Magnetization steps of spins 1 on a sawtooth ring of 9 triangles

All 18 sites have spin s = 1. H = Σ J Sᵢ·Sⱼ over 27 bonds:
J = 2 on the path 1–2–…–18, 1–18
J = 1 on 1–3, 1–17, 3–5, 5–7, 7–9, 9–11, 11–13, 13–15, 15–17
Bound the lowest energy E(S) of each total spin. With M the total Sᶻ, which M are provably the ground state's in H − hM?

Bounds on E(S) are rounded outwards (lower ones down, upper ones up). Gaps, steps and percentages come from the printed numbers.

The polarized state has E(18) = 18×2 + 9×1 = 45. A magnon Σ uᵢS⁻ᵢ lowers this by ε if εuᵢ = Σⱼ J sⱼ(uᵢ − uⱼ). Here Σⱼ J sⱼ is 6 on {1,3,5,7,9,11,13,15,17} and 4 on {2,4,6,8,10,12,14,16,18}, which leads to ε(ε − 3)²(ε − 8)⁹(ε³ − 6ε² + 9ε − 3)² = 0. The largest ε is 8 (9-fold). With each spin split into 2s spins 1/2, magnons are bosons whose hard cores and SᶻSᶻ repulsion (J > 0) only raise the energy, so E(18 − k) ≥ 45 − 8k, and ε is the saturation field. A mode with this ε has u = 2 on {1} and −1 on {2,18}, and 0 elsewhere. Others live on {4,5,6}, {8,9,10} and {12,13,14}. No bond joins these sets, so the bound is attained for k ≤ 4, and M jumps by at least 4 at h = 8.

For S = 13, split H − 9M into solvable pieces and their symmetry images, whose minima add up to a lower bound. S(A) sums the spins on the sites A, and a ⊗ b → c gives the sizes of two spins and of their sum. M′ is a piece's own M:
  S₁·S(2,18) − 3M′ is least at 1 ⊗ 2 → 2: −1 − 3×2 = −7 [9 images]
  0.5 S(1,2,3)² − 3M′ is least at spin 2: 0.5×6 − 3×2 = −3 [9 images]
Bonds in several pieces get their full J: 2×1 = 2 on 1–2 (and bonds equivalent by symmetry). The pieces' fields total 3×3 = 9 on every site. Subtract the squares' s(s+1) terms, 27. The sum is −9×7 − 9×3 − 27 = −117, so at M = S, E(S) ≥ −117 + 9S.

A moment bound minimizes ⟨H⟩ requiring only ⟨O†O⟩ ≥ 0 for spin polynomials O of a given degree (at degree 3, scalars and vectors on connected sites), and that S² acts as S(S+1) in the moments used. From degree 2 it also uses two facts about a sector's lowest state: ⟨[H, Sᵢ·Sⱼ×Sₖ]⟩ = 0, and ⟨[O, [H, O]]⟩ ≥ 0 for O = Σ c Sᵢ·Sⱼ. At S = 13 the sizes are 13 (<0.1 s), 726 (3 s) and 1767 (8 s) moments. Certified bounds on E(S), with the pieces retuned for each S:
S | multiplets | magnons ≥ | pieces ≥ | degree 1 ≥ | degree 2 ≥ | degree 3 ≥ | trial ≤
17 | 17 | 37.000 | 36.000 | 13.999 | 35.988 | 36.762 | 37.000
16 | 153 | 29.000 | 27.000 | 6.444 | 27.431 | 28.584 | 29.000
15 | 951 | 21.000 | 18.000 | −0.667 | 19.329 | 20.498 | 21.000
14 | 4539 | 13.000 | 9.000 | −7.334 | 11.685 | 12.600 | 13.000
13 | 17,595 | 5.000 | 0.000 | −13.556 | 4.499 | 5.240 | 5.597
12 | 57,324 | −3.000 | −8.000 | −19.334 | −2.229 | −1.481 | −0.878
11 | 160,548 | −11.000 | −15.000 | −24.667 | −8.495 | −7.711 | −6.816
10 | 392,598 | −19.000 | −21.000 | −29.556 | −14.299 | −13.472 | −12.417
9 | 847,382 | −27.000 | −27.000 | −34.001 | −19.638 | −18.785 | −17.804
8 | 1,626,322 | −35.000 | −33.000 | −38.001 | −24.507 | −23.655 | −22.757
7 | 2,787,966 | −43.000 | −39.000 | −41.556 | −28.900 | −28.049 | −27.137
6 | 4,276,350 | −51.000 | −43.500 | −44.667 | −32.805 | −31.952 | −31.064
5 | 5,860,206 | −59.000 | −47.500 | −47.334 | −36.203 | −35.356 | −34.516
4 | 7,131,024 | −67.000 | −51.000 | −49.556 | −39.078 | −38.262 | −37.422
3 | 7,596,144 | −75.000 | −54.000 | −51.334 | −41.412 | −40.664 | −39.768
2 | 6,857,307 | −83.000 | −54.000 | −52.667 | −43.169 | −42.549 | −41.630
1 | 4,805,595 | −91.000 | −54.000 | −53.556 | −44.295 | −43.873 | −43.125
0 | 1,730,787 | −99.000 | −54.000 | −54.001 | −44.781 | −44.490 | −44.443

Relative to the spectrum's width, about 45 + 44.443 = 89.443, the worst gaps to the trial energies are 61% for magnons (at S = 0), 16% for pieces (at S = 3), 26% for degree 1 (at S = 17), 2.1% for degree 2 (at S = 10) and 1.2% for degree 3 (at S = 10).

M = S is lowest wherever its trial energy − hS is below the lower bound − hS′ of every other spin S′. That proves these steps below saturation:
  M = 0 between h = 0 and −43.873 + 44.443 = 0.57
  M = 13 between h = 5.597 + 1.481 = 7.078 and 13 − 5.597 = 7.403
  M = 14 between h = 13 − 5.24 = 7.76 and 21 − 13 = 8
The widest of these, at M = 0, spans 7.1% of the saturation field. The table leaves M = 1, 2, 3, 4, 5, 6, 7, 8, 9, 10, 11 and 12 undecided.